A massless particle in a potential that changes its power: local-energy bounds for a nonlocal operator

In the continuum in three dimensions (ħ = c = 1), H = |p| + V(r), where |p| = √(−∇²) and V = 30√(1 + r). Bound the lowest level E for ℓ = 0, ℓ = 1 and ℓ = 3. Gaps are relative to the kinetic energy.

Bounds are rounded outwards (lower ones down, upper ones up). Gaps come from the printed numbers.

Dividing out r^ℓ turns each sector into the radial problem in D = 3 + 2ℓ dimensions. The kernel of |p| is negative off the diagonal, so Barta's inequality survives: E ≥ inf L, with L = V + (|p|ψ)/ψ, for any positive ψ. Take ψ = z^h Q(z), with z = a²/(a² + r²), h = (D + 1)/2 and a polynomial Q. Since z^h is the Poisson kernel, |p| acts on it by a derivative in a, and further derivatives give |p|z^(h+j) = z^h Tⱼ(z)/a, with T₀ = 2hz − 1 and Tⱼ₊₁ = Tⱼ + [Tⱼ/2 − (1 − z)(hTⱼ + zTⱼ′)]/(h + j). For each number of terms, a is chosen anew and linear programs choose Q, which is rounded to integers, and interval arithmetic proves each infimum. The tables show L at a few radii, the Ritz upper bound from the same functions, and the gap between the two bounds.

For ℓ = 0, D = 3, and the recursion starts with T₀ = −1 + 4z, T₁ = −1/4 − 2z + 6z², T₂ = −1/8 − z/2 − 3z² + 8z³ and T₃ = −5/64 − z/4 − 3z²/4 − 4z³ + 10z⁴.
- a = 0.4 and Q = 1 give L = V + (−5 + 20z)/2 ≥ 37.5, tightest at r = 0. This ψ has ⟨|p|⟩ = 15/4 and ⟨V⟩ ≈ 34.62601.
- a = 0.4 and Q = 4 + z give L = V + (−85 + 280z + 120z²)/(8Q) ≥ 37.85, tightest at r ≈ 0 and 0.42.
- a = 0.3 and Q = 28 − 34z + 15z² give L = V + (−285 + 2300z − 3320z² + 1600z³)/(4Q) ≥ 38.14, tightest at r ≈ 0.17 and 0.40.
- a = 0.4 and Q = 4 + 53z − 80z² + 39z³ give L = V + (−3295 − 19120z + 169200z² − 254720z³ + 124800z⁴)/(128Q) ≥ 38.2, tightest at r ≈ 0.23 and 0.51.
- a = 0.4 and Q = 1 + 279z − 674z² + 864z³ − 616z⁴ + 195z⁵ give L ≥ 38.231, tightest at r ≈ 0.21 and 0.44.
terms | L(0.06) | L(0.2) | L(0.4) | L(0.8) | L(2) | lower | upper | gap | lower bound's time
1 | 38.17 | 38.36 | 38.00 | 39.75 | 49.85 | 37.5 | 38.377 | 22% | 9 ms
2 | 38.51 | 38.48 | 37.86 | 39.53 | 49.67 | 37.85 | 38.356 | 13% | 0.2 s
3 | 38.50 | 38.16 | 38.14 | 39.74 | 49.80 | 38.14 | 38.344 | 5.1% | 0.2 s
4 | 38.672 | 38.219 | 38.243 | 38.789 | 46.956 | 38.2 | 38.2976 | 2.4% | 0.2 s
6 | 38.629 | 38.236 | 38.236 | 38.754 | 43.208 | 38.231 | 38.2969 | 1.7% | 0.4 s
With up to eight terms Ritz reaches 38.2967, which leaves a gap of 1.6% of the kinetic energy, itself about 3.99.

For ℓ = 1, D = 5, and the recursion starts with T₀ = −1 + 6z, T₁ = −1/6 − 2z + 8z², T₂ = −1/16 − 3z/8 − 3z² + 10z³ and T₃ = −1/32 − 3z/20 − 3z²/5 − 4z³ + 12z⁴.
- a = 0.4 and Q = 1 give L = V + (−5 + 30z)/2 ≥ 40.03, tightest at r ≈ 0.56. This ψ has ⟨|p|⟩ = 25/4 and ⟨V⟩ ≈ 34.9504.
- a = 0.5 and Q = 3 + 2z give L = V + (−20 + 84z + 96z²)/(3Q) ≥ 40.56, tightest at r ≈ 0.53.
- a = 0.4 and Q = 31 − 43z + 20z² give L = V + (−1505 + 15870z − 24240z² + 12000z³)/(24Q) ≥ 40.86, tightest at r ≈ 0.27 and 0.46.
- a = 0.5 and Q = 1 + 369z − 559z² + 273z³ give L = V + (−5775 − 90132z + 714432z² − 1069120z³ + 524160z⁴)/(80Q) ≥ 40.939, tightest at r ≈ 0.32 and 0.57.
- a = 0.4 and Q = 6 + 341z − 1250z² + 1949z³ − 1465z⁴ + 436z⁵ give L ≥ 40.963, tightest at r ≈ 0.34 and 0.62.
terms | L(0.08) | L(0.25) | L(0.5) | L(1) | L(2.5) | lower | upper | gap | lower bound's time
1 | 43.10 | 41.83 | 40.10 | 42.00 | 54.00 | 40.03 | 41.201 | 22% | 7 ms
2 | 41.49 | 41.41 | 40.58 | 42.49 | 54.32 | 40.56 | 41.054 | 9.4% | 0.2 s
3 | 41.47 | 40.88 | 40.87 | 42.84 | 54.56 | 40.86 | 41.040 | 3.4% | 0.2 s
4 | 41.531 | 40.998 | 40.950 | 41.754 | 48.959 | 40.939 | 41.0039 | 1.2% | 0.3 s
6 | 41.674 | 41.000 | 40.991 | 41.718 | 50.642 | 40.963 | 41.0037 | 0.78% | 0.5 s
With up to eight terms Ritz reaches 41.0036, which leaves a gap of 0.77% of the kinetic energy, itself about 5.25.

For ℓ = 3, D = 9, and the recursion starts with T₀ = −1 + 10z, T₁ = −1/10 − 2z + 12z², T₂ = −1/40 − z/4 − 3z² + 14z³ and T₃ = −1/112 − z/14 − 3z²/7 − 4z³ + 16z⁴.
- a = 0.6 and Q = 1 give L = V + (−5 + 50z)/3 ≥ 44.5, tightest at r ≈ 0.71. This ψ has ⟨|p|⟩ = 15/2 and ⟨V⟩ ≈ 37.493.
- a = 0.6 and Q = 5 − z give L = V + (−49 + 520z − 120z²)/(6Q) ≥ 44.56, tightest at r ≈ 0.70.
- a = 0.5 and Q = 7 − 14z + 8z² give L = V + (−58 + 960z − 1920z² + 1120z³)/(5Q) ≥ 44.79, tightest at r ≈ 0.34 and 0.71.
- a = 0.6 and Q = 3 + 21z − 46z² + 26z³ give L = V + (−1171 − 660z + 106080z² − 209440z³ + 116480z⁴)/(168Q) ≥ 44.85, tightest at r ≈ 0.38 and 0.72.
- a = 0.5 and Q = 9 + 248z − 1190z² + 2211z³ − 1909z⁴ + 640z⁵ give L ≥ 44.881, tightest at r ≈ 0.47 and 0.77.
terms | L(0.12) | L(0.4) | L(0.8) | L(1.5) | L(4) | lower | upper | gap | lower bound's time
1 | 46.11 | 45.37 | 44.58 | 48.07 | 65.78 | 44.5 | 44.993 | 7.0% | 9 ms
2 | 45.78 | 45.30 | 44.65 | 48.13 | 65.82 | 44.56 | 44.964 | 5.7% | 0.2 s
3 | 49.23 | 44.87 | 44.84 | 48.14 | 65.79 | 44.79 | 44.949 | 2.3% | 0.3 s
4 | 46.955 | 44.858 | 44.883 | 47.725 | 65.12 | 44.85 | 44.9296 | 1.1% | 0.3 s
6 | 51.951 | 44.913 | 44.886 | 47.273 | 63.94 | 44.881 | 44.9283 | 0.67% | 0.9 s
With up to eight terms Ritz reaches 44.9279, which leaves a gap of 0.67% of the kinetic energy, itself about 7.03.

The step from ℓ = 0 to ℓ = 1 is between 2.66 and 2.78.